Choosing N-representability conditions beyond P, Q and G: the valence electrons of NO at 1.35 Å

NO, with its nuclei 1.35 Å apart along z. We keep 11 electrons in 8 atom-centred combinations of ROHF/cc-pVDZ orbitals of the doublet, and freeze the other 4. They are 1 = s(O), 2 = s(N), 3 = sp(N→O), 4 = sp(O→N), 5 = px(N), 6 = px(O), 7 = py(N), 8 = py(O).

H = Σ h_pq E_pq + ½ Σ (pq|rs)(E_pq E_rs − δ_qr E_ps), where E_pq = a_p†a_q + b_p†b_q, and a and b annihilate up and down electrons. Our bounds are for this finite model, defined by these rounded integrals, with h_pq = h_qp, (pq|rs) = (qp|rs) = (rs|pq) and all others zero. Repulsion integrals under 8 were replaced by their mean field. All energies are in millihartree.
h11 = −6306, h22 = −5222, h33 = −5895, h44 = −6718, h55 = −5163, h66 = −6009, h77 = −5180, h88 = −5997, h12 = 56, h13 = −61, h14 = −469, h23 = −435, h24 = 52, h34 = −505, h56 = −67, h78 = −3
(11|11) = 871, (11|22) = 276, (11|33) = 382, (11|44) = 741, (11|55) = 311, (11|66) = 760, (11|77) = 315, (11|88) = 754, (22|22) = 762, (22|33) = 651, (22|44) = 361, (22|55) = 680, (22|66) = 306, (22|77) = 674, (22|88) = 309, (33|33) = 916, (33|44) = 555, (33|55) = 711, (33|66) = 431, (33|77) = 712, (33|88) = 433, (44|44) = 1027, (44|55) = 415, (44|66) = 788, (44|77) = 420, (44|88) = 785, (55|55) = 734, (55|66) = 351, (55|77) = 657, (55|88) = 347, (66|66) = 802, (66|77) = 349, (66|88) = 718, (77|77) = 729, (77|88) = 358, (88|88) = 794
(13|13) = 10, (14|14) = 77, (16|16) = 137, (18|18) = 134, (23|23) = 65, (24|24) = 9, (25|25) = 124, (27|27) = 121, (34|34) = 18, (35|35) = 63, (37|37) = 65, (46|46) = 69, (48|48) = 69, (57|57) = 37, (68|68) = 40
(11|13) = 36, (11|14) = −56, (11|23) = 39, (11|24) = −43, (11|34) = −18, (11|56) = −11, (11|78) = −20, (22|13) = −40, (22|14) = 35, (22|23) = −55, (22|24) = 33, (22|34) = −11, (22|56) = −12, (22|78) = −19, (33|12) = −16, (33|13) = −55, (33|14) = 60, (33|23) = 66, (33|34) = 31, (44|12) = −12, (44|14) = 86, (44|23) = 60, (44|24) = −56, (44|34) = 20, (55|12) = −12, (55|13) = −42, (55|14) = 42, (55|23) = 21, (55|24) = 16, (55|78) = −12, (66|13) = 17, (66|14) = 32, (66|23) = 45, (66|24) = −43, (66|78) = −12, (77|12) = −12, (77|13) = −42, (77|14) = 42, (77|23) = 24, (77|24) = 15, (77|78) = −13, (88|13) = 16, (88|14) = 33, (88|23) = 45, (88|24) = −42, (88|78) = −13
(12|14) = −9, (13|14) = −16, (14|34) = 15, (15|16) = −8, (16|25) = 11, (16|35) = 12, (16|36) = 8, (16|46) = 49, (17|18) = −10, (18|27) = 11, (18|37) = 13, (18|38) = 8, (18|48) = 50, (23|24) = −14, (23|34) = 15, (25|35) = 44, (25|36) = 9, (25|46) = 11, (27|28) = −9, (27|37) = 46, (27|38) = 8, (27|48) = 11, (35|36) = 8, (35|46) = 15, (37|48) = 16

How cheaply can we bound the energy E of the lowest doublet to within 2? The variational 2-RDM (two-electron reduced density matrix) lower bound, or bootstrap, is a semidefinite program. Its unknowns are the one- and two-body moments (expectation values), and it minimizes ⟨H⟩ under conditions that the true state meets. The moments that it finds, the minimizer, need not be those of any state. They can be taken real, and averaged over spin rotations and the changes of orbitals' signs that leave H unchanged. For an open shell, averaging over rotations makes the program smaller but the bound weaker. We start with the sum rules ⟨N⟩ = 11, ⟨E_pq N⟩ = 11⟨E_pq⟩ and ⟨S²⟩ = ¾, and with ⟨O†O⟩ ≥ 0 for every O that removes two electrons (the P condition), adds two (Q) or moves one (G). At each step we try further conditions, going on to larger ones, up to a limit, if none gains much. We shortlist them by their results, and from that list keep the cheapest that meets the target, or else the cheapest that gains at least two thirds as much as the best.

For orbital 1, say, α1 = a1†a1, β1 = b1†b1, α1′ = 1 − α1, n1 = E11, m1 = 2 − n1, q1 = n1 − 1, S1 is its spin, and z1 and s1 project on zero and single occupation. A configuration lists the number of electrons in each orbital. The upper bound comes from a trial state, here the lowest doublet eigenvector, at −37283.04. Its main configurations, with their weights rounded down, are 22111211 32.0%, 22021211 14.8%, 22111202 9.2%, 22112102 7.1%, 22201211 7.0%, 22022111 5.1%. Numbers are computed in floating point unless they are called proved. Proved bounds are rounded outwards. Unproved energies and gains can be off by 1 in their last digit, as we round them so that they add up. Working uses the printed numbers, an expectation value given without working uses the unrounded moments, and a 0 may be a small number rounded.

Step 1. P, Q and G give −37309.05, which leaves a gap of 26.01. We show a few of the moments, rounded, in units of 10⁻³. We mostly pick ones that differ a lot from the trial state's, or that a test below depends on.
moment | meaning | trial state | minimizer
q5 | excess electrons in px(N) | 234 | 86
q7 | excess electrons in py(N) | −219 | −54
s5 | px(N) singly occupied | 764 | 787
z2 | s(N) empty | 5 | 10
S2·S6 | spin correlation of s(N) and px(O) | 0 | −5
S5·S6 | spin correlation of px(N) and px(O) | 0 | −142
E56 | an electron from px(O) to px(N) | 379 | 496
Against the trial state, the minimizer changes the terms of H that move no electrons by −32.5. Among the others, it saves most on moving an electron from px(O) to px(N) (−25.8).

Erdahl's T1 condition is ⟨O†O + OO†⟩ ≥ 0 for any sum O of products of three annihilators. The three-body terms cancel. T2 is like T1, but for products of a creator followed by two annihilators. The negative eigenvalues of the whole T1 matrix, over spin orbitals, add up to −280 in those units, with most weight on products of the orbitals 778 (18%), 556 (16%), 455 (7%) and 477 (6%). Those of T2 add up to −1200, led by 7†34 (2%), 8†34 (2%), 3†77 (2%) and 3†55 (2%).

To find the numbered tests, we scan thousands of simple inequalities at the minimizer, and pick a few that it breaks, favouring short ones with a large estimated gain.

(1) X = m6 − q5, or 3 less the electrons in px(N) and px(O), takes integer values, so X² ≥ X.
⟨X⟩ = ⟨m6 − q5⟩ = 398 − 86 = 312
⟨X²⟩ = ⟨1 + m6 − s5 + 2 z6 − 2 q5m6⟩ = 1000 + 398 − 787 + 2(11) − 2(208) = 217
⟨½X(X − 1)⟩ = ½(217) − ½(312) = −47.5, which is impossible. The trial state gives 0.9.

(2) While s(N) holds one electron, the other orbitals have spin 0 or 1, to make ½ in all. Then S2·S = ½(S² + S2² − (S − S2)²) is ¾ or −¼. So S2·S ≥ −¼ s2.
⟨S2·S⟩ = ⟨¾ s2 + S1·S2 + S2·S3 + S2·S4 + S2·S5 + S2·S6 + S2·S7 + S2·S8⟩ = ¾(5) + 0 + (−2) + (−1) + (−2) + (−5) + (−3) + 0 = −9.25
⟨¼ s2 + S2·S⟩ = ¼(5) + (−9.25) = −8, which is impossible. The trial state gives 1.3.

Braces limit O to some orbitals. Doublet or quartet limits O to that spin. We can ask that a few orbitals have a positive reduced density matrix, with only the electron numbers and spins that the other orbitals can complete. Its higher moments are new unknowns, shared with any other condition on those orbitals.
A condition's cost is its number of Lagrange multipliers: one for an equation or inequality, and r(r + 1)/2 for each spin block with r rows, which makes 6304 for P, Q and G. Its least eigenvalue is that of its matrix at the current minimizer, in the moments' units, with a row for each distinct product of operators. Its gain is the rise in the bound when we add it and solve again. A density matrix has a row for each allowed state. Higher moments are chosen to make the least eigenvalue as large as possible, even where kept conditions share them.
To search for good orbitals for a type of condition, we estimate the gains of many choices, solve with up to three of the most promising, and list the best. Other candidates may just take the orbitals of a numbered test. In all we solve with 10 conditions, and list 7.
condition | cost | least eigenvalue | gain
(1) alone | 1 | – | 0.60
(2) alone | 1 | – | 0.41
(2) for every choice of orbitals | 8 | – | 0.41
quartet T2 on {2,3,4,7} | 300 | −3.4 | 1.11
density matrices of {1,2,3}, {1,3,4}, {2,3,4} and {3,4,8} | 416 | −0.29 | 1.97
density matrix of {5,6,7,8} | 847 | −0.83 | 6.34
T1 on {2,3,4,7,8} | 875 | −32 | 0.95
We keep the density matrix of {5,6,7,8}, and the gap falls to 19.67.

Step 2. The unit is now 10⁻⁴.
moment | meaning | trial state | minimizer
q7 | excess electrons in py(N) | −2186 | −1381
S3·S4 | spin correlation of sp(N→O) and sp(O→N) | −4165 | −4312
S3·S8 | spin correlation of sp(N→O) and py(O) | −279 | −419
S5·S6 | spin correlation of px(N) and px(O) | 0 | −659
E56 | an electron from px(O) to px(N) | 3787 | 4355

The negative eigenvalues of T1 add up to −707, led by 345 (16%), 346 (12%), 347 (11%) and 334 (10%). Those of T2 add up to −7720, led by 2†34 (3%), 4†34 (3%), 3†34 (3%) and 2†25 (3%).

(3) This tests the amplitude for moving two electrons from s(N) and py(O) to sp(N→O) and py(N) with the T2 operators u = b8†a3a4, v = b4†a3a8 and w = b7†a2a4, writing (u,v) for ⟨u†v + vu†⟩.
(u,u) = ⟨α3α4β8′ + α3′α4′β8⟩ = ⟨β8 + α3α4 − α3β8 − α4β8⟩ = 6511 + 66 − 3122 − 3466 = −11, which is already impossible
(v,v) = ⟨α3β4′α8 + α3′β4α8′⟩ = ⟨β4 − α3β4 + α3α8 − β4α8⟩ = 5744 − 2941 + 2843 − 3466 = 2180
(w,w) = ⟨α2α4β7′ + α2′α4′β7⟩ = ⟨α4 − α2′α4 + α2′β7 − α4β7⟩ = 5744 − 90 + 110 − 2772 = 2992
(u,v) = ⟨−a8†b8†b4a4⟩ = 82
(u,w) = ⟨−a3†b7†b8a2⟩ = −167
(v,w) = 0
For O = 20u − v + w, (O,O) = 400(−11) + 2180 + 2992 − 40(82) + 40(−167) − 2(0) = −9188, which is impossible. The trial state gives 9517.

(4) X = α7 + β7 + α8 + β8 − β2′ − 2 takes integer values, so X(X − 1) ≥ 0.
⟨½X(X − 1)⟩ = ⟨3 + 3 β2′ − 2 α7 − 2 β7 − 2 α8 − 2 β8 − β2′α7 − β2′β7 − β2′α8 − β2′β8 + α7β7 + α7α8 + β7α8 + α7β8 + β7β8 + α8β8⟩ = 30000 + 3(148) − 2(4310) − 2(4310) − 2(6511) − 2(6511) − 110 − 129 − 126 − 130 + 936 + 868 + 3568 + 3568 + 868 + 3481 = −46, which is impossible. The trial state gives 61. Mixing in 46/107 ≈ 43% of the trial state would repair it, so alone it can close at most that much of the gap.

Three sets in braces give the orbitals for each of O's three factors.
We solve with 20 conditions, and list 12. From a long list like this one we also drop some at random, but never the best of all.
condition | cost | least eigenvalue | gain
(4) alone | 1 | – | 0.14
(3) with any coefficients | 6 | −23 | 0.15
density matrix of {2,7,8} | 104 | −2.7 | 0.58
density matrices of {2,3,4} and {2,3,5} | 208 | −3.2 | 1.59
quartet T2 on {2,3,4,7} | 300 | −31 | 1.20
density matrices of {1,2,3}, {1,3,4}, {2,3,4} and {3,4,8} | 416 | −3.2 | 2.11
density matrix of {2,3,4,5} | 847 | −1.8 | 3.21
T1 on {1,2,3,4,7} | 875 | −39 | 0.65
quartet T2 on {1,2,3,4,7}†{2,4,7,8}{3,4,7,8} | 1275 | −70 | 1.96
density matrices of {2,3,4,5} and {2,3,4,7} | 1694 | −1.9 | 4.30
T1 on {3,4}{1,2,4}{1,2,3,5,6,7,8} | 2253 | −36 | 0.94
T2 on {2,3,4,5,6,7,8}†{2,3,4}{3,4,5} | 5754 | −79 | 2.88
We keep the density matrix of {2,3,4,5}, and the gap falls to 16.46.

Step 3. The unit is now 10⁻³.
moment | meaning | trial state | minimizer
q7 | excess electrons in py(N) | −219 | −112
S5·S6 | spin correlation of px(N) and px(O) | 0 | −94
S7·S8 | spin correlation of py(N) and py(O) | −473 | −383
E32 | an electron from s(N) to sp(N→O) | 42 | 43
E56 | an electron from px(O) to px(N) | 379 | 460

The negative eigenvalues of T1 add up to −45, led by 347 (14%), 346 (13%), 345 (13%) and 334 (10%). Those of T2 add up to −526, led by 7†34 (3%), 4†34 (3%), 3†34 (3%) and 8†34 (2%).

T2′ extends T2 by letting each of its two squares add its own single annihilators, on any of the same orbitals, to O.
We solve with 11 conditions, and list 8.
condition | cost | least eigenvalue | gain
density matrices of {1,2,3}, {1,2,4}, {1,3,4} and {3,4,7} | 416 | −0.26 | 0.70
density matrix of {3,4,7,8} | 847 | −0.17 | 1.26
quartet T2 on {1,2,3,4,7,8} | 4095 | −5.6 | 1.54
T1 on {1,2,3,4,5,6,8} | 6958 | −3.5 | 0.43
T2′ on {2,3,4,7,8}†{2,3,4}{1,2,3,4,7,8} | 12708 | −9.5 | 2.32
all of T1 | 15792 | −4.4 | 1.04
quartet T2 | 25200 | −5.9 | 3.88
T2 on {2,3,4,5,6,7,8}†{2,3,4}{2,3,4,5,6,7,8} | 32361 | −8.5 | 3.41
We keep quartet T2, and the gap falls to 12.58.

Step 4.
moment | meaning | trial state | minimizer
m6 | holes in px(O) | 236 | 333
q7 | excess electrons in py(N) | −219 | −126
S5·S6 | spin correlation of px(N) and px(O) | 0 | −85
S7·S8 | spin correlation of py(N) and py(O) | −473 | −398
E56 | an electron from px(O) to px(N) | 379 | 450
Against the trial state, the minimizer changes the terms of H that move no electrons by −12.7. Among the others, it saves most on moving an electron from px(O) to px(N) (−15.7).

The negative eigenvalues of T1 add up to −7, led by 334 (31%), 344 (30%), 347 (11%) and 455 (8%). Those of T2 add up to −113, led by 7†34 (5%), 7†23 (2%), 8†24 (2%) and 2†27 (2%).

We solve with 7 conditions, and list 6.
condition | cost | least eigenvalue | gain
density matrices of {1,2,3}, {1,2,4}, {1,3,4} and {3,4,7} | 416 | −0.12 | 0.19
T1 on {1,2,3,4,5,6,8} | 6958 | −2.3 | 0.23
quartet T2 on {1,2,3,4,5,6,7} | 10878 | 0 | 0.00
all of T1 | 15792 | −3.0 | 0.51
T2′ on {1,2,3,5,6,7,8}†{2,4,5,6,7,8}{2,3,4,5,6,7,8} | 73006 | −7.9 | 6.46
T2′ on {1,2,4,5,6,7,8} | 74781 | −5.9 | 2.11
We keep T2′ on {1,2,3,5,6,7,8}†{2,4,5,6,7,8}{2,3,4,5,6,7,8}, and the gap falls to 6.12.

Step 5. The unit is now 10⁻⁴.
moment | meaning | trial state | minimizer
q7 | excess electrons in py(N) | −2186 | −1310
S5·S6 | spin correlation of px(N) and px(O) | 0 | −778
S7·S8 | spin correlation of py(N) and py(O) | −4725 | −3970
E31 | an electron from s(O) to sp(N→O) | 221 | 252
E56 | an electron from px(O) to px(N) | 3787 | 4463

The negative eigenvalues of T1 add up to −151, led by 334 (20%), 344 (15%), 455 (10%) and 347 (7%). Those of T2 add up to −377, led by 7†34 (5%), 3†37 (4%), 4†44 (4%) and 3†33 (4%).

Three-positivity is ⟨O†O⟩ ≥ 0 for every O with terms of degree one and three, with the three-body moments as new unknowns.
We solve with 5 conditions, and list 4.
condition | cost | least eigenvalue | gain
density matrix of {3,4,5,6} | 847 | −0.94 | 0.29
all of T1 | 15792 | −53 | 0.57
three-positivity on {2,3,4,7,8} | 21330 | −10 | 0.27
T2′ on {1,2,4,5,6,7,8} | 74781 | −4.2 | 0.03
The last addition has cut the gain of T2′ on {1,2,4,5,6,7,8} from 2.11 to 0.03. We keep all of T1, and the gap falls to 5.55.

In one more step we solve with 3 conditions, but the one that we would keep narrows the gap by only 3%. We stop without it.

These five additions cost 115692, and fall short of the target. Leaving out each addition in turn would lose 0.48, 0.07, 0.38, 6.52 and 0.57. For comparison, P, Q and G would leave 22.16 with all of T1 at a cost of 15792, or 3.24 with all of T2′ at a cost of 164856.

For the member of the multiplet with Sz = S, which S₊ annihilates, instead of the average over rotations, P, Q and G alone would cost 18200 and leave an energy gap of 14.91.

For the conditions that we kept, the Lagrange multipliers write H as a constant plus terms with nonnegative expectation values (a sum-of-squares certificate, too long to print). Rounding them and the trial state, checking in exact arithmetic and rounding the result outwards proves −37288.60 ≤ E ≤ −37283.04.
Evaluating the certificate in the trial state shows where the remaining gap is, rounded so as to add up: 0.31 in Q, 1.07 in G, 0.33 in the density matrix of {5,6,7,8}, 0.11 in the density matrix of {2,3,4,5}, 0.41 in quartet T2, 3.05 in T2′ on {1,2,3,5,6,7,8}†{2,4,5,6,7,8}{2,3,4,5,6,7,8} and 0.27 in all of T1. The other condition has under 0.01.